The equation of state of the Hubbard model on a chain with triangles, hexagons and four sites per cell

Spin-½ electrons move on an infinite one-dimensional lattice with sites A, B, C and D in each cell. Each cell's bonds, with the far end's cell offset in brackets, are of three types:
  α: A–B, A–C, B–D, C–D
  β: A–D
  γ: B–B(1), C–C(1)
Coordination numbers are 3 for A and D, and 4 for B and C.

  H = −Σ_bonds t T_ij + Σ_sites U d_i,

with T_ij = Σ_σ (c†_iσ c_jσ + h.c.), n_i = n_i↑ + n_i↓ and d_i = n_i↑ n_i↓. Here t = 1 and U = 2. Let e(n) be the ground-state energy per site at n electrons per site. What do bounds on it prove about the chemical potential, the charge gap at n = 1/2 and phase separation?

Bounds are rounded outwards (lower ones down, upper ones up), and the lines' intercepts down; a tiny safety margin can shift even round values. Percentages come from the printed numbers.

Lower bounds come from Anderson's argument. In a symmetry-averaged state equivalent terms have equal means, so one cell of H − μ Σ n_i has the same mean as any cluster operator h with the same total coefficient for each type of term. That mean is at least the lowest level of h over all particle numbers. The equivalent sites are A ~ D and B ~ C. The coefficients are optimized on the sites A0 B0 D0 B1, and then on A0 B0 C0 D0 A1 B1 C1 D1, in 2 s a point. Sites are named by position, so B1 is site B of cell 1. Upper bounds are from matrix-product states of bond dimension up to 56. The gap between the two is given relative to the energy that the upper bound gains over uncorrelated sites, filled at random so as to minimize just the on-site terms.

At n = 1/2, with sites numbered from 1 as listed, the coefficients on four sites, at μ = −0.96, round to
  h = −4(T_12 + T_23)/2 − T_13 − 2 T_24 + 4(d_1 + d_3)/2 + 3.43 d_2 + 0.57 d_4 + 1.92(n_1 + n_3)/2 + 2.21 n_2 − 0.29 n_4.
With 0, 1, 2, … electrons the lowest levels are about 0.00, −2.62, −4.750, −4.712, −4.35, −1.60, 2.13, 8.08, 15.68. The proved minimum gives e ≥ [−4.7496 − 0.96 × 2]/4 ≥ −1.668.

The table's other lower bounds, including all those on 8 sites, come from separate certificates that are not shown. Unless stated otherwise, what follows uses the better lower bound in each row. Each certificate holds at every density, as a line of slope μ below e(n).
n | lower bound, 4 sites | lower bound, 8 sites | upper bound | uncorrelated sites | gap | the better bound's line
1/4 | −0.891 | −0.866 | −0.766 | 0 | 13% | −0.392 − 1.898n
1/2 | −1.668 | −1.306 | −1.230 | 0 | 6.2% | −0.455 − 1.703n
3/4 | −1.752 | −1.632 | −1.392 | 0 | 17% | −1.632
1 | −1.542 | −1.324 | −0.998 | 0 | 33% | −2.976 + 1.652n
5/4 | −1.062 | −0.806 | −0.549 | 0.500 | 24% | −4.146 + 2.672n
3/2 | −0.355 | −0.075 | 0.138 | 1.000 | 25% | −4.46 + 2.923n
7/4 | 0.749 | 0.779 | 0.911 | 1.500 | 22% | −5.987 + 3.866n
Exactly, e(0) = 0 and e(2) = 2.

Since e is convex, its slopes on either side of n lie between those of any chords to a lower and a higher density. The best chords give:
  n = 1/4: μ ≥ (−0.866 − 0)/0.25 ≥ −3.47 and μ ≤ (−1.230 + 0.866)/0.25 ≤ −1.45
  n = 1/2: μ ≥ (−1.306 + 0.766)/0.25 ≥ −2.16 and μ ≤ (−1.392 + 1.306)/0.25 ≤ −0.34
  n = 3/4: μ ≥ (−1.632 + 1.230)/0.25 ≥ −1.61 and μ ≤ (−0.549 + 1.632)/0.5 ≤ 2.17
  n = 1: μ ≥ (−1.324 + 1.392)/0.25 ≥ 0.27 and μ ≤ (0.138 + 1.324)/0.5 ≤ 2.93
  n = 5/4: μ ≥ (−0.806 + 1.392)/0.5 ≥ 1.17 and μ ≤ (0.911 + 0.806)/0.5 ≤ 3.44
  n = 3/2: μ ≥ (−0.075 + 0.549)/0.25 ≥ 1.89 and μ ≤ (0.911 + 0.075)/0.25 ≤ 3.95
  n = 7/4: μ ≥ (0.779 + 0.549)/0.5 ≥ 2.65 and μ ≤ (2 − 0.779)/0.25 ≤ 4.89
The charge gap at n = 1/2, the jump of the slope, is at most −0.34 + 2.16 = 1.82. Chords cannot show that it is positive.

If two densities coexist, e is linear between them. That rules out these pairs, and any that enclose them:
  0 and 1/2: mixed with weights 1/2 and 1/2, they have energy at least −0.653, but e(1/4) ≤ −0.766;
  1/2 and 1: mixed with weights 1/2 and 1/2, they have energy at least −1.315, but e(3/4) ≤ −1.392;
  3/4 and 7/4: mixed with weights 1/2 and 1/2, they have energy at least −0.427, but e(5/4) ≤ −0.549;
  3/2 and 2: mixed with weights 1/2 and 1/2, they have energy at least 0.962, but e(7/4) ≤ 0.911.

At a given μ the density minimizes e − μn. A line a + sn and a trial value Φ of e − μn then require a + (s − μ)n ≤ Φ.
  At μ = −0.5 the state with n = 3/4 reaches −1.017, so n ≥ (−1.017 + 0.455)/(−1.703 + 0.5) ≥ 0.46 and n ≤ (−1.017 + 2.976)/(1.652 + 0.5) ≤ 0.92.
  At μ = 0.5 the state with n = 3/4 reaches −1.767, so n ≥ (−1.767 + 0.455)/(−1.703 − 0.5) ≥ 0.59 and n ≤ (−1.767 + 2.976)/(1.652 − 0.5) ≤ 1.05.
  At μ = 1.5 the state with n = 3/4 reaches −2.517, so n ≥ (−2.517 + 0.455)/(−1.703 − 1.5) ≥ 0.64 and n ≤ (−2.517 + 4.460)/(2.923 − 1.5) ≤ 1.37.
  At μ = 2.5 the state with n = 5/4 reaches −3.674, so n ≥ (−3.674 + 2.976)/(1.652 − 2.5) ≥ 0.82 and n ≤ (−3.674 + 5.987)/(3.866 − 2.5) ≤ 1.70.